15 free fermions in a polyomino of 13 squares

· · · · A ·
· · B C D E
· · F G H ·
· I J · · ·
K L M · · ·

A to M are unit squares. Spinless fermions fill the lowest 15 levels λₙ of the continuum −∇² in their union, which has hard walls. Bound each level and the total energy. What would spin change?

Bounds are rounded outwards (lower ones down, upper ones up). Gaps and percentages come from the printed bounds.

With area 13, the Li–Yau bound on the sum is 2π×15²/13 ≥ 108.7. Cutting the region into rectangles, and freeing each side that isn't entirely wall, lowers every level. A rectangle's levels are π² times the sum of (half-waves/length)² along x and y:

piece | size | hard on | levels/π²
A | 1×1 | left, right, top | 1 + (1/2)² = 5/4; too high: 1 + (3/2)² = 13/4
BCFG | 2×2 | left, top | (1/4)² + (1/4)² = 1/8; (1/4)² + (3/4)² = 5/8; (3/4)² + (1/4)² = 5/8; (3/4)² + (3/4)² = 9/8; too high: (1/4)² + (5/4)² = 13/8
DH | 1×2 | bottom | 0 + (1/4)² = 1/16; 0 + (3/4)² = 9/16; 1 + (1/4)² = 17/16; 0 + (5/4)² = 25/16; 1 + (3/4)² = 25/16; too high: 1 + (5/4)² = 41/16
E | 1×1 | right, bottom, top | (1/2)² + 1 = 5/4; too high: (3/2)² + 1 = 13/4
IJLM | 2×2 | right, bottom | (1/4)² + (1/4)² = 1/8; (1/4)² + (3/4)² = 5/8; (3/4)² + (1/4)² = 5/8; (3/4)² + (3/4)² = 9/8; too high: (1/4)² + (5/4)² = 13/8
K | 1×1 | left, bottom, top | (1/2)² + 1 = 5/4; too high: (3/2)² + 1 = 13/4

Hard partitions raise every level:

piece | size | levels/π²
A, E, K | 1×1 | 1 + 1 = 2; too high: 1 + 2² = 5
BCDFGH | 3×2 | (1/3)² + (1/2)² = 13/36; (2/3)² + (1/2)² = 25/36; (1/3)² + 1 = 10/9; 1 + (1/2)² = 5/4; (2/3)² + 1 = 13/9; 1 + 1 = 2; (4/3)² + (1/2)² = 73/36; (1/3)² + (3/2)² = 85/36; too high: (2/3)² + (3/2)² = 97/36
IJLM | 2×2 | (1/2)² + (1/2)² = 1/2; (1/2)² + 1 = 5/4; 1 + (1/2)² = 5/4; 1 + 1 = 2; too high: (1/2)² + (3/2)² = 5/2

Crouzeix–Raviart levels μₙ on triangles of diameter at most h give 1/λₙ ≤ 1/μₙ + (0.1893h)² (Liu). This proves λ₂₀ ≥ 26.6, which lets the Lehmann–Goerisch method turn 19 piecewise polynomial Ritz functions into lower bounds. Level by level, there are four lower bounds and two upper ones:

n | ≥ cut | ≥ enclosing 6×5 box | ≥ Liu | ≥ Lehmann | ≤ Ritz | ≤ partitioned
1 | 0.61 | 0.66 | 3.26 | 3.29611 | 3.29613 | 3.57
2 | 1.23 | 1.49 | 4.44 | 4.48667 | 4.48669 | 4.94
3 | 1.23 | 1.85 | 5.81 | 5.89306 | 5.89310 | 6.86
4 | 5.55 | 2.67 | 8.86 | 9.01847 | 9.01854 | 10.97
5 | 6.16 | 2.86 | 9.29 | 9.42739 | 9.42744 | 12.34
6 | 6.16 | 3.82 | 10.59 | 10.74255 | 10.74260 | 12.34
7 | 6.16 | 4.04 | 11.81 | 11.98268 | 11.98273 | 12.34
8 | 6.16 | 4.64 | 12.55 | 12.74582 | 12.74589 | 14.26
9 | 10.48 | 4.78 | 13.57 | 13.76297 | 13.76305 | 19.74
10 | 11.10 | 5.96 | 14.52 | 14.76222 | 14.76230 | 19.74
11 | 11.10 | 6.02 | 15.10 | 15.33936 | 15.33944 | 19.74
12 | 12.33 | 6.59 | 17.54 | 17.85549 | 17.85566 | 19.74
13 | 12.33 | 7.24 | 19.35 | 19.73919 | 19.73922 | 19.74
14 | 12.33 | 7.41 | 19.46 | 19.81386 | 19.81446 | 20.02
15 | 15.42 | 7.93 | 21.05 | 21.50021 | 21.50140 | 23.31

Below, bracketing sums the cut and partitioned columns, and the finer Liu row and the last row sum theirs. The other rows are separate runs. Rows with a polynomial degree use Lehmann–Goerisch and Ritz, on meshes that are plain or graded towards the re-entrant corners. Liu's totals are compared with the last upper bound.

method | size | total ≥ | total ≤ | gap/upper | time
bracketing | 6 and 5 pieces | 118 | 220 | 46% | –
Liu, h = 0.50 | 290 edges | 153.4 | – | 19% | 40 ms
Liu, h = 0.13 | 4904 edges | 187.2 | – | 1.7% | 0.6 s
degree 2 | 83 functions | no bound, as Ritz value 19 is 29.57 | 207.9 | – | 8 ms
degree 3 | 202 functions | 185.2 | 191.6 | 3.3% | 30 ms
degree 3, graded | 814 functions | 189.5 | 190.8 | 0.68% | 80 ms
degree 5, graded | 4076 functions | 190.3660 | 190.3687 | 0.0014% | 0.4 s

With spin ½, the 15 particles can share orbitals.

up, down | lower | upper | share of the polarized energy
14, 1 | 172.16 | 172.17 | 90%
13, 2 | 156.83 | 156.84 | 82%
12, 3 | 142.98 | 142.99 | 75%
11, 4 | 134.15 | 134.16 | 70%
10, 5 | 128.23 | 128.25 | 67%
9, 6 | 124.21 | 124.23 | 65%
8, 7 | 122.43 | 122.45 | 64%